Casimir inequalities for the spin-(2, ½, ½, ½, ½, 2) Heisenberg para-phenylene chain

Each cell n ∈ ℤ has spins aₙ, bₙ, cₙ, dₙ, fₙ and gₙ of lengths 2, ½, ½, ½, ½ and 2 (ħ = 1), and

H = Σₙ [−4 (aₙ·bₙ + aₙ·cₙ + bₙ·dₙ + cₙ·fₙ + dₙ·gₙ + fₙ·gₙ) + 3 gₙ·aₙ₊₁].

Bound the ground-state energy per cell, e, in exact rationals by adding angular momenta.

Bounds and percentage ranges are rounded outwards (lower ends down, upper ends up), but a fraction's decimal after ≈ is rounded to the nearest. The gap and percentages come from the printed bounds.

Averaged over n, let x = ⟨aₙ·bₙ + aₙ·cₙ + dₙ·gₙ + fₙ·gₙ⟩/4, y = ⟨bₙ·dₙ + cₙ·fₙ⟩/2 and z = ⟨gₙ·aₙ₊₁⟩, so that e = −16x − 8y + 3z. A block here is two groups of spins, with one coupling inside each and one between them. The pairs in a group of total length A add up to [A(A + 1) − Σs(s + 1)]/2, and groups of lengths A ≥ B have a scalar product in [−B(A + 1), AB]. A block's lowest level, averaged over its images under the lattice's symmetries, is a linear inequality on the means, and a linear program combines these.

Single bonds give x ≤ 1, y ≤ 1/4 and z ≥ −6, so e ≥ −16 − 2 − 18 = −36. Such blocks of three, four, five or six gain nothing in x, y and z alone.

All two-group blocks of up to six among seven consecutive spins (ordered a₁, b₁, c₁, d₁, f₁, g₁, a₂, …), with 14 unknowns, stay at −36.

From above, take products of blocks in which two groups at full length are coupled to their least total spin. The projection theorem gives the moments, and a bond between blocks has their product. Periods of 1 and 2 cells were searched.
- Single spins, repeated every two cells: point a₁, b₁, c₁, d₁, f₁, g₁ up and a₂, b₂, c₂, d₂, f₂, g₂ down. Then x = 1, y = 1/4 and z = −4, so e ≤ −30.
- Pairs: nothing lower was found.
- Up to five spins, repeated every two cells: couple a₂ + b₂ + c₂ (spin 3) with f₁ + g₁ (spin 5/2) to total spin ½, pointing up, so that, for example, ⟨g₁·a₂⟩ = −16/3, ⟨f₁·b₂⟩ = −1/3, ⟨f₁·a₂⟩ = −4/3, ⟨aᶻ₂⟩ = 8/9, ⟨bᶻ₂⟩ = 2/9, ⟨fᶻ₁⟩ = −1/6 and ⟨gᶻ₁⟩ = −2/3; couple d₂ + f₂ + g₂ (spin 3) with a₃ + c₃ (spin 5/2) to total spin ½, pointing up, so that, for example, ⟨d₂·c₃⟩ = −1/3, ⟨g₂·a₃⟩ = −16/3, ⟨d₂·a₃⟩ = −4/3, ⟨dᶻ₂⟩ = 2/9, ⟨gᶻ₂⟩ = 8/9, ⟨aᶻ₃⟩ = −2/3 and ⟨cᶻ₃⟩ = −1/6; point b₁, d₁ down. Then x = (2×1/3 + 6×1)/8 = 5/6, y = (1/4 + 2×4/81 + 1/36)/4 = 61/648 and z = −16/3, so e ≤ −2437/81 ≈ −30.0864.

Numerically, weighted clusters of 9 spins certify e ≥ −33.658 (0.1 s for the best cluster tried), and a matrix-product state of bond dimension 32 certifies e ≤ −33.375 (2 s). The gap between the rational bounds −36 and −2437/81 is 5.91, about 18% of |e| ≈ 33.375. By the numerical bounds, the rational lower bound's own error is 39 to 45% of that gap.

The matrix-product state has x = 0.971, y = 0.214 and z = −5.376 (uncertified). Its excess over −36 is the sum of each inequality's slack times its multiplier:

inequality | slack | multiplier | product
x ≤ 1 | 0.029 | 16 | 0.464
y ≤ 1/4 | 0.036 | 8 | 0.288
z ≥ −6 | 0.624 | 3 | 1.872

These products, from the rounded means, add up to 2.624.